Which of P, Q, G, T1 and T2 are needed: the π and unpaired electrons of O=CH···F···OCHO with F 1.74 Å from C2 and 1.64 Å from O5

The reacting complex O=CH···F···OCHO, with F 1.74 Å from C2 and 1.64 Å from O5, in a straight line. It lies in the xy plane. Bond lengths in Å: C2–O3, C6–O7 1.19. We keep 9 electrons in 7 localized ROHF/6-31G orbitals of the doublet, and freeze the other 38. Filled in the mean field: 1 = pz(F), 2 = πz(C2–O3), 3 = pz(O5), 4 = πz(C6–O7). Half filled: 5 = p(O5). Empty: 6 = πz*(C2–O3), 7 = πz*(C6–O7).

H = Σ h_pq E_pq + ½ Σ (pq|rs)(E_pq E_rs − δ_qr E_ps), where E_pq = a_p†a_q + b_p†b_q, and a and b annihilate up and down electrons. Our bounds are for this finite model, defined by these rounded integrals, with h_pq = h_qp, (pq|rs) = (qp|rs) = (rs|pq) and all others zero. Repulsion integrals under 2 were replaced by their mean field. All energies are in millihartree.
h11 = −3299, h22 = −2319, h33 = −3296, h44 = −2547, h55 = −3294, h66 = −2031, h77 = −2320, h12 = −15, h13 = −37, h14 = −2, h16 = 104, h17 = −14, h23 = 2, h26 = −50, h34 = −59, h36 = −12, h37 = 205, h46 = 2, h47 = −67, h67 = 7
(11|11) = 888, (11|22) = 226, (11|33) = 292, (11|44) = 197, (11|55) = 348, (11|66) = 269, (11|77) = 210, (22|22) = 588, (22|33) = 132, (22|44) = 113, (22|55) = 162, (22|66) = 531, (22|77) = 114, (33|33) = 723, (33|44) = 273, (33|55) = 637, (33|66) = 145, (33|77) = 374, (44|44) = 596, (44|55) = 252, (44|66) = 125, (44|77) = 509, (55|55) = 697, (55|66) = 179, (55|77) = 337, (66|66) = 559, (66|77) = 125, (77|77) = 542
(15|15) = 6, (16|16) = 12, (26|26) = 166, (34|34) = 10, (35|35) = 34, (37|37) = 61, (47|47) = 149, (56|56) = 2, (57|57) = 5
(11|12) = −4, (11|13) = −3, (11|16) = −74, (11|17) = 17, (11|26) = 40, (11|37) = −27, (11|47) = 7, (11|67) = −2, (22|12) = −8, (22|16) = 26, (22|17) = 3, (22|26) = −99, (22|36) = −5, (22|37) = −6, (33|13) = −2, (33|16) = −16, (33|26) = 13, (33|34) = −2, (33|36) = 9, (33|37) = −124, (33|47) = 59, (33|67) = −3, (44|16) = −7, (44|17) = −6, (44|26) = 13, (44|34) = −14, (44|36) = 2, (44|37) = 62, (44|46) = −2, (44|47) = −103, (55|16) = −20, (55|17) = 2, (55|26) = 17, (55|34) = −3, (55|36) = 7, (55|37) = −110, (55|47) = 48, (55|67) = −2, (66|16) = 24, (66|17) = 3, (66|26) = 4, (66|36) = −5, (66|37) = −7, (66|47) = −2, (77|13) = −2, (77|14) = −2, (77|16) = −9, (77|17) = −7, (77|26) = 12, (77|34) = 11, (77|36) = 4, (77|37) = 45, (77|47) = 16
(12|26) = 14, (14|47) = −3, (16|17) = −2, (16|26) = −2, (16|37) = 2, (17|37) = −2, (23|26) = −2, (34|37) = 8, (34|47) = 34, (35|57) = −11, (36|37) = −2, (37|47) = −4

We want the energy E of the lowest doublet to within 2. In which order should the standard conditions be added, and which make others redundant? The variational 2-RDM (two-electron reduced density matrix) lower bound, or bootstrap, is a semidefinite program. Its unknowns are the one- and two-body moments (expectation values), and it minimizes ⟨H⟩ under conditions that the true state meets. The moments that it finds, the minimizer, need not be those of any state. They can be taken real, and averaged over spin rotations and the changes of orbitals' signs that leave H unchanged. For an open shell, averaging over rotations makes the program smaller but the bound weaker. They obey the sum rules ⟨N⟩ = 9, ⟨E_pq N⟩ = 9⟨E_pq⟩ and ⟨S²⟩ = ¾. The usual conditions are ⟨O†O⟩ ≥ 0 for every O that removes two electrons (the P condition), adds two (Q) or moves one (G), and each splits into a singlet and a triplet block by the spin of O. We start with P alone. We leave aside doublet T2, which is by far the largest block. At each step we try several further conditions, and keep the cheapest that meets the target, or else the cheapest that gains at least two thirds as much as the best.

For orbital 1, say, α1 = a1†a1, β1 = b1†b1, α1′ = 1 − α1, n1 = E11, m1 = 2 − n1, S1 is its spin, and z1, s1 and d1 project on zero, single and double occupation. A configuration lists the number of electrons in each orbital. The upper bound comes from a truncated configuration-interaction (CI) trial state, here CI in the configurations 2222100, 2022120, 2220102, 2122110, 2221101, 2202102, 2020122, 2212101, 2211102, 1222110, 2021121 and 1122120, at −15811.953. Its main configurations, with their weights rounded down, are 2222100 92.8%, 2022120 3.7%, 2220102 2.5%, 2122110 0.22%, 2221101 0.19%, 2202102 0.14%. We build several such states with the help of full CI, which is affordable here, and pick one with a small error. Full CI also guides the search, by showing how much is left to gain. Numbers are computed in floating point unless they are called proved. Proved bounds are rounded outwards. Unproved energies and gains can be off by 1 in their last digit, as we round them so that they add up. Working uses the printed numbers, an expectation value given without working uses the unrounded moments, and a 0 may be a small number rounded.

Step 1. P alone gives −20704.480, which leaves a gap of 4892.527. We show a few of the moments, rounded, in units of 10⁻³. We mostly pick ones that differ a lot from the trial state's, or that a test below depends on.
moment | meaning | trial state | minimizer
m2 | holes in πz(C2–O3) | 80 | −2416
z2 | πz(C2–O3) empty | 39 | −3416
z3 | pz(O5) empty | 1 | −3330
m2m3 | holes in πz(C2–O3) times holes in pz(O5) | 0 | 20505
S2·S3 | spin correlation of πz(C2–O3) and pz(O5) | 0 | −2836
E62 | an electron from πz(C2–O3) to πz*(C2–O3) | 52 | −585
E73 | an electron from pz(O5) to πz*(C6–O7) | 1 | −759
Against the trial state, the minimizer changes the terms of H that move no electrons by −4658.22. Among the others, it saves most on moving an electron from pz(O5) to πz*(C6–O7) (−237.12).

To find the numbered tests, we scan thousands of simple inequalities at the minimizer, and pick a few that it breaks, favouring short ones with a large estimated gain.

(1) This tests a diagonal element of Q on πz(C2–O3), with u = a2†b2†.
⟨u†u⟩ = ⟨α2′β2′⟩ = −3416, which is impossible. The trial state gives 39.

(2) This tests the spins and occupations of πz(C2–O3) and pz(O5) with the G operators u = a2†a3 and v = b2†b3.
⟨u†u⟩ = ⟨α2′α3⟩ = ⟨α2′ − α2′α3′⟩ = −1208 − 4181 = −5389, which is already impossible
⟨v†v⟩ = ⟨β2′β3⟩ = ⟨β2′ − β2′β3′⟩ = −1208 − 4181 = −5389, which is already impossible
⟨u†v⟩ = ⟨a2†b3†b2a3⟩ = 1890
For O = u − v, ⟨O†O⟩ = −5389 + (−5389) − 2(1890) = −14558, which is impossible. The trial state gives 80.

Erdahl's T1 condition is ⟨O†O + OO†⟩ ≥ 0 for any sum O of products of three annihilators. The three-body terms cancel. T2 is like T1, but for products of a creator followed by two annihilators. Doublet or quartet limits O to that spin.
A condition's cost is its number of Lagrange multipliers: one for an equation or inequality, and r(r + 1)/2 for each spin block with r rows, which makes 3724 for P, Q and G. Its least eigenvalue is that of its matrix at the current minimizer, in the moments' units, with a row for each distinct product of operators. Its gain is the rise in the bound when we add it and solve again.
condition | cost | least eigenvalue | gain
singlet Q | 406 | −3499 | 3218.657
triplet Q | 231 | −1257 | 2059.702
singlet G | 1225 | −15747 | 4803.522
triplet G | 1225 | −7749 | 2589.778
doublet T1 | 6328 | −3500 | 4137.010
quartet T1 | 630 | −1257 | 1797.865
quartet T2 | 10878 | −7749 | 4240.676
We keep singlet Q, and the gap falls to 1673.870.

Step 2.
moment | meaning | trial state | minimizer
z2 | πz(C2–O3) empty | 39 | 0
m1n7 | holes in pz(F) times electrons in πz*(C6–O7) | 0 | −4790
m2n6 | holes in πz(C2–O3) times electrons in πz*(C2–O3) | 157 | 1992
S1·S7 | spin correlation of pz(F) and πz*(C6–O7) | 0 | −1665
E73 | an electron from pz(O5) to πz*(C6–O7) | 1 | −6

(3) This tests a diagonal element of T1 on πz(C2–O3) and πz*(C2–O3), with u = a2b2a6, writing (u,v) for ⟨u†v + vu†⟩.
(u,u) = ⟨α2β2α6 + α2′β2′α6′⟩ = ⟨α6 + α2′β2′ − α2′α6 − β2′α6⟩ = 500 + 0 − 500 − 496 = −496, which is impossible. The trial state gives 0.1.

(4) X = 2 m2 − n6 takes integer values, so X² ≥ X.
⟨X⟩ = ⟨2 m2 − n6⟩ = 2(986) − 1000 = 972
⟨X²⟩ = ⟨4 m2 + n6 + 8 z2 + 2 d6 − 4 m2n6⟩ = 4(986) + 1000 + 8(0) + 2(1) − 4(1992) = −3022
⟨½X(X − 1)⟩ = ½(−3022) − ½(972) = −1997, which is impossible. The trial state gives 39.

condition | cost | least eigenvalue | gain
triplet Q | 231 | −1000 | 1409.775
singlet G | 1225 | −3741 | 1652.360
triplet G | 1225 | −2122 | 802.531
doublet T1 | 6328 | −999 | 1573.875
quartet T1 | 630 | −1497 | 976.744
quartet T2 | 10878 | −2737 | 1604.483
We keep triplet Q, and the gap falls to 264.095.

Step 3.
moment | meaning | trial state | minimizer
n6 | electrons in πz*(C2–O3) | 80 | 1000
m2n6 | holes in πz(C2–O3) times electrons in πz*(C2–O3) | 157 | 1993
S2·S3 | spin correlation of πz(C2–O3) and pz(O5) | 0 | −653
S3·S6 | spin correlation of pz(O5) and πz*(C2–O3) | 0 | −437
E73 | an electron from pz(O5) to πz*(C6–O7) | 1 | 160

(5) The spin of pz(O5) can't pair fully with πz(C2–O3) and πz*(C2–O3) at once. They have spin j ≤ 1, and its product with a spin ½ is at least −(j + 1)/2. So S3·(S2 + S6) ≥ −s3.
⟨s3 + S2·S3 + S3·S6⟩ = 580 + (−653) + (−437) = −510, which is impossible. The trial state gives 1.2.

(6) This tests the spins and occupations of πz(C2–O3), pz(O5) and πz*(C2–O3) with the T2 operators u = a3†a2a6 and v = b3†b2a6.
(u,u) = ⟨α2α3′α6 + α2′α3α6′⟩ = ⟨α2′ − α2′α3′ − α2′α6 + α3′α6⟩ = 498 − 174 − 498 + 269 = 95
(v,v) = ⟨β2β3′α6 + β2′β3α6′⟩ = ⟨β2′ − β2′β3′ − β2′α6 + β3′α6⟩ = 498 − 174 − 498 + (−23) = −197, which is already impossible
(u,v) = ⟨a2†b3†b2a3⟩ = 435
For O = u − v, (O,O) = 95 + (−197) − 2(435) = −972, which is impossible. The trial state gives 1.1.

condition | cost | least eigenvalue | gain
singlet G | 1225 | −1179 | 257.265
triplet G | 1225 | −607 | 21.441
doublet T1 | 6328 | −500 | 258.730
quartet T1 | 630 | −241 | 55.144
quartet T2 | 10878 | −826 | 235.056
The last addition has cut the gain of triplet G from 802.531 to 21.441. We keep singlet G, and the gap falls to 6.830.

Step 4. The unit is now 10⁻⁴.
moment | meaning | trial state | minimizer
d7 | πz*(C6–O7) doubly occupied | 284 | 474
m3n7 | holes in pz(O5) times electrons in πz*(C6–O7) | 76 | 420
S3·S6 | spin correlation of pz(O5) and πz*(C2–O3) | 0 | −262
S3·S7 | spin correlation of pz(O5) and πz*(C6–O7) | 2 | −204
E73 | an electron from pz(O5) to πz*(C6–O7) | 11 | 588
Against the trial state, the minimizer changes the terms of H that move no electrons by +18.96. Among the others, it saves most on moving an electron from pz(O5) to πz*(C6–O7) (−12.83), then a pair from pz(O5) to πz*(C6–O7) (−8.27).

(7) The spin of πz(C6–O7) can couple to πz*(C6–O7) only while that holds one electron, and S4·S7 is −¾ in a singlet and ¼ in a triplet. So S4·S7 ≥ −¾ s7.
⟨¾ s7 + S4·S7⟩ = ¾(−294) + (−17) = −237.5, which is impossible. The trial state gives 6.2.

(8) This tests the spins and occupations of pz(O5), πz(C6–O7) and πz*(C6–O7) with the T1 operators u = a3a4b7, v = a3b4a7 and w = b3a4a7.
(u,u) = ⟨α3α4β7 + α3′α4′β7′⟩ = ⟨β7 + α3′α4′ − α3′β7 − α4′β7⟩ = 327 + 14 − 37 − 302 = 2
(v,v) = ⟨α3β4α7 + α3′β4′α7′⟩ = ⟨α7 + α3′β4′ − α3′α7 − β4′α7⟩ = 327 + 23 − 173 − 302 = −125, which is already impossible
(w,w) = ⟨β3α4α7 + β3′α4′α7′⟩ = ⟨α7 + β3′α4′ − β3′α7 − α4′α7⟩ = 327 + 23 − 37 − 313 = 0
(u,v) = ⟨−a4†b7†b4a7⟩ = −11
(u,w) = ⟨−a3†b7†b3a7⟩ = −136
(v,w) = ⟨−a3†b4†b3a4⟩ = −9
For O = u + v + w, (O,O) = 2 + (−125) + 0 + 2(−11) + 2(−136) + 2(−9) = −435, which is impossible. The trial state gives 8.1.

condition | cost | least eigenvalue | gain
triplet G | 1225 | −315 | 3.769
doublet T1 | 6328 | −227 | 5.104
quartet T1 | 630 | −148 | 3.169
quartet T2 | 10878 | −419 | 5.192
We keep doublet T1, and the gap falls to 1.726.

That meets the target. Have later blocks made earlier ones redundant? We try without each, as long as one of P, Q and G stays whole to keep the moments bounded.
without | cost saved | gap
singlet P | 406 | 1.728
triplet P | 231 | 1.726
singlet Q | 406 | 16.763
triplet Q | 231 | 2.451
singlet G | 1225 | 5.365
doublet T1 | 6328 | 6.830
We drop singlet P, the most costly that the target can spare.

without | cost saved | gap
triplet P | 231 | 1.728
singlet G | 1225 | 6.669
doublet T1 | 6328 | 13.334
We drop triplet P.

without | cost saved | gap
singlet G | 1225 | 6.669
doublet T1 | 6328 | 21.325
The target needs each of these.

T2′ extends T2 by letting each of its two squares add its own single annihilators, on any of the same orbitals, to O.
We are left with singlet Q, triplet Q, singlet G and doublet T1, which cost 8190 and leave 1.728. For comparison, P, Q and G leave 3.061, and all nine blocks leave 0.983. Adding all of T2′ to those, at a cost of 74781, would leave 0.459.

For the member of the multiplet with Sz = S, which S₊ annihilates, instead of the average over rotations, P, Q and G alone would cost 10675 and leave an energy gap of 1.349.

For the conditions that we kept, the Lagrange multipliers write H as a constant plus terms with nonnegative expectation values (a sum-of-squares certificate, too long to print). Rounding them and the trial state, checking in exact arithmetic and rounding the result outwards proves −15813.681 ≤ E ≤ −15811.952.
Evaluating the certificate in the trial state shows where the remaining gap is, rounded so as to add up: 0.484 in singlet Q, 0.192 in triplet Q, 0.383 in singlet G and 0.669 in doublet T1. Full CI gives −15812.409, so 0.456 of the gap is the trial state's own error.